Temple's bound for H₇⁶⁺ as a piece of the face-centred cubic lattice

Nuclei 1–7, each of charge 1, are fixed at (0,0,0), (0,1,1), (1,0,1), (1,1,2), (1,2,1), (2,1,1) and (2,2,2), in units of 2/√2. An electron in ℝ³, at distances r₁, …, r₇ from them, has H = −½Δ − 1/r₁ − … − 1/r₇ in atomic units. We enclose its ground energy E from a trial function's mean ⟨H⟩ and variance σ².

Bounds are rounded outwards (lower ones down, upper ones up), and gaps come from the printed numbers. Each basis's ⟨H⟩ and Eckart's numerator are rounded up, and ρ and Eckart's denominator down.

The point group Cs makes the sites within {2,3} and {5,6} equivalent. The distances, which the sums use unrounded, are
site | to 1 | to 2 | to 3 | to 4 | to 5 | to 6 | to 7 | others' charge/distance, summed | ⟨H⟩ in its 1s orbital
1 | 0 | 2 | 2 | 3.46 | 3.46 | 3.46 | 4.90 | 2.07 | −2.51
2 | 2 | 0 | 2 | 2 | 2 | 2.83 | 3.46 | 2.64 | −3.03
4 | 3.46 | 2 | 2 | 0 | 2 | 2 | 2 | 2.79 | −3.15
5 | 3.46 | 2 | 2.83 | 2 | 0 | 2 | 2 | 2.64 | −3.03
7 | 4.90 | 3.46 | 3.46 | 2 | 2 | 2 | 0 | 2.28 | −2.70

The ground state has no node, so the group leaves it unchanged, and all trial functions below are invariant too. If ρ is at most the next level of that symmetry, then ⟨(H−E)(H−ρ)⟩ ≥ 0, so E ≥ ⟨H⟩ − σ²/(ρ − ⟨H⟩) once ⟨H⟩ < ρ. Birman–Schwinger with N Sturmian shells on each of the 7 sites and a bounded tail certifies these floors under the first three such levels:
N | lowest | second | third | time
2 | −4.69 | −4.58 | −4.50 | 20 ms
4 | −3.72 | −3.21 | −2.91 | 30 ms
6 | −3.66 | −3.09 | −2.78 | 0.1 s
8 | −3.65 | −3.07 | −2.77 | 0.7 s
10 | −3.642 | −3.061 | −2.756 | 2.6 s
So take ρ = −3.07.

As a first trial function u, add up
e^(−1.2r₁²);
7e^(−1.2rᵢ²) for i = 2,3;
e^(−0.15r₄²) + 10e^(−1.2r₄²);
e^(−0.15rᵢ²) + 7e^(−1.2rᵢ²) for i = 5,6;
−e^(−0.15r₇²) + 4e^(−1.2r₇²).
With T = −½Δ and V = T − H, normalized u has ⟨T⟩ = 0.689, ⟨V⟩ = 4.129, ‖Tu‖² = 1.72, 2⟨Tu,Vu⟩ = 7.35 and ⟨V²⟩ = 18.54. So ⟨H⟩ is in [−3.441, −3.440] and σ² = ‖Hu‖² − ⟨H⟩² ≈ 1.72 − 7.35 + 18.54 − 11.83, from unrounded integrals, is at most 1.09, which gives E ≥ −3.441 − 1.09/0.37 ≥ −6.39.

Now give each site Gaussians with exponents 0.03×2.5ʲ, j = 0–31 for s, 1–10 for p, 1–6 for d and 2–4 for f, and keep their combinations of that symmetry; the interval integrals take 17 s. Temple uses the Ritz vector, and Lehmann's bound is Temple's maximized over the basis, which grows in j or in angular momentum, whichever gives the smaller σ². The split is the percentage of σ² within 0.1 of a site, from 0.1 to 1, and beyond 1 (uncertified).
basis | size | ⟨H⟩ | σ² ≤ | split | Temple | Lehmann | its gap/(−E)
s, j≤3 | 20 | −3.519 | 0.684 | 29/49/22 | −5.05 | −4.97 | 40%
s, j≤6 | 35 | −3.564 | 0.456 | 53/24/23 | −4.49 | −4.40 | 23%
s, j≤10 | 55 | −3.566 | 0.236 | 24/31/45 | −4.05 | −3.99 | 12%
sp, j≤10 | 175 | −3.635 | 0.0648 | 75/12/13 | −3.75 | −3.75 | 3.2%
sp, j≤15 | 200 | −3.6356 | 0.0215 | 26/34/40 | −3.674 | −3.668 | 0.89%
spd, j≤15 | 314 | −3.63887 | 0.00567 | 90/4/6 | −3.6489 | −3.6486 | 0.27%
spd, j≤20 | 339 | −3.63887 | 0.00108 | 49/18/33 | −3.6408 | −3.6406 | 0.048%
spdf, j≤20 | 417 | −3.638931 | 0.000546 | 95/3/2 | −3.63990 | −3.63988 | 0.026%
spdf, j≤25 | 442 | −3.638931 | 8.40×10⁻⁵ | 68/16/16 | −3.63908 | −3.63907 | 0.0038%
spdf, j≤31 | 472 | −3.6389318 | 3.43×10⁻⁵ | 21/40/39 | −3.638993 | −3.638981 | 0.0014%
In the last row Temple's bound is 3.43×10⁻⁵/0.569 ≈ 6.0×10⁻⁵ under ⟨H⟩, and beats the Sturmian floor −3.642.

Raising the top exponent from 2.7×10⁶ to 2.7×10⁸ divides σ² by 6.5 and lifts Temple's bound by 0.00082, while the unrounded ⟨H⟩ moves by less than 10⁻⁹. A missing cusp costs variance in proportion to (charge × ψ)² at the site. The best ψ has |ψ| = 0.062 at {1}, |ψ| = 0.26 at {2,3}, |ψ| = 0.38 at {4}, |ψ| = 0.29 at {5,6} and |ψ| = 0.14 at {7}, which, counting every site, predicts shares of 1%, 29%, 30%, 36% and 4% (rounded to total 100%); within 0.1 of the sites, the row spdf, j≤20 has 1%, 29%, 31%, 35% and 4%.

Leaving out some of the 472 functions moves the two unrounded bounds as follows:
left out | ⟨H⟩ rises by | Lehmann falls by
j>10 | 6.4×10⁻⁶ | 0.083
exponents up to 0.075 | 2.1×10⁻⁷ | 2.4×10⁻⁶
p | 0.0012 | 0.021
d | 0.00087 | 0.0074
f | 6.0×10⁻⁵ | 0.00071
those on {1} | 0.00033 | 0.00098
those on {2,3} | 0.012 | 0.012
those on {4} | 0.0092 | 0.069
those on {5,6} | 0.013 | 0.026
those on {7} | 0.0013 | 0.0030

The second level's floor from N = 2, −4.58, is under E itself and can't serve as ρ. With ρ = −3.21 from N = 4, Temple's last gap would be 8.0×10⁻⁵ in place of 6.0×10⁻⁵. Lehmann's method with two levels under ρ = −2.76 gives E ≥ −3.638963. Its floor for the second level of this symmetry, with the second Ritz value, puts that level in [−3.05587, −3.05573], which is [0.58306, 0.58324] above E. By Eckart's inequality, at most (⟨H⟩ − E)/(ρ − E) ≤ 3.2×10⁻⁵/0.568 ≤ 5.7×10⁻⁵ of the last Ritz vector's squared norm lies outside the true state. Altogether −3.638963 ≤ E ≤ −3.6389318.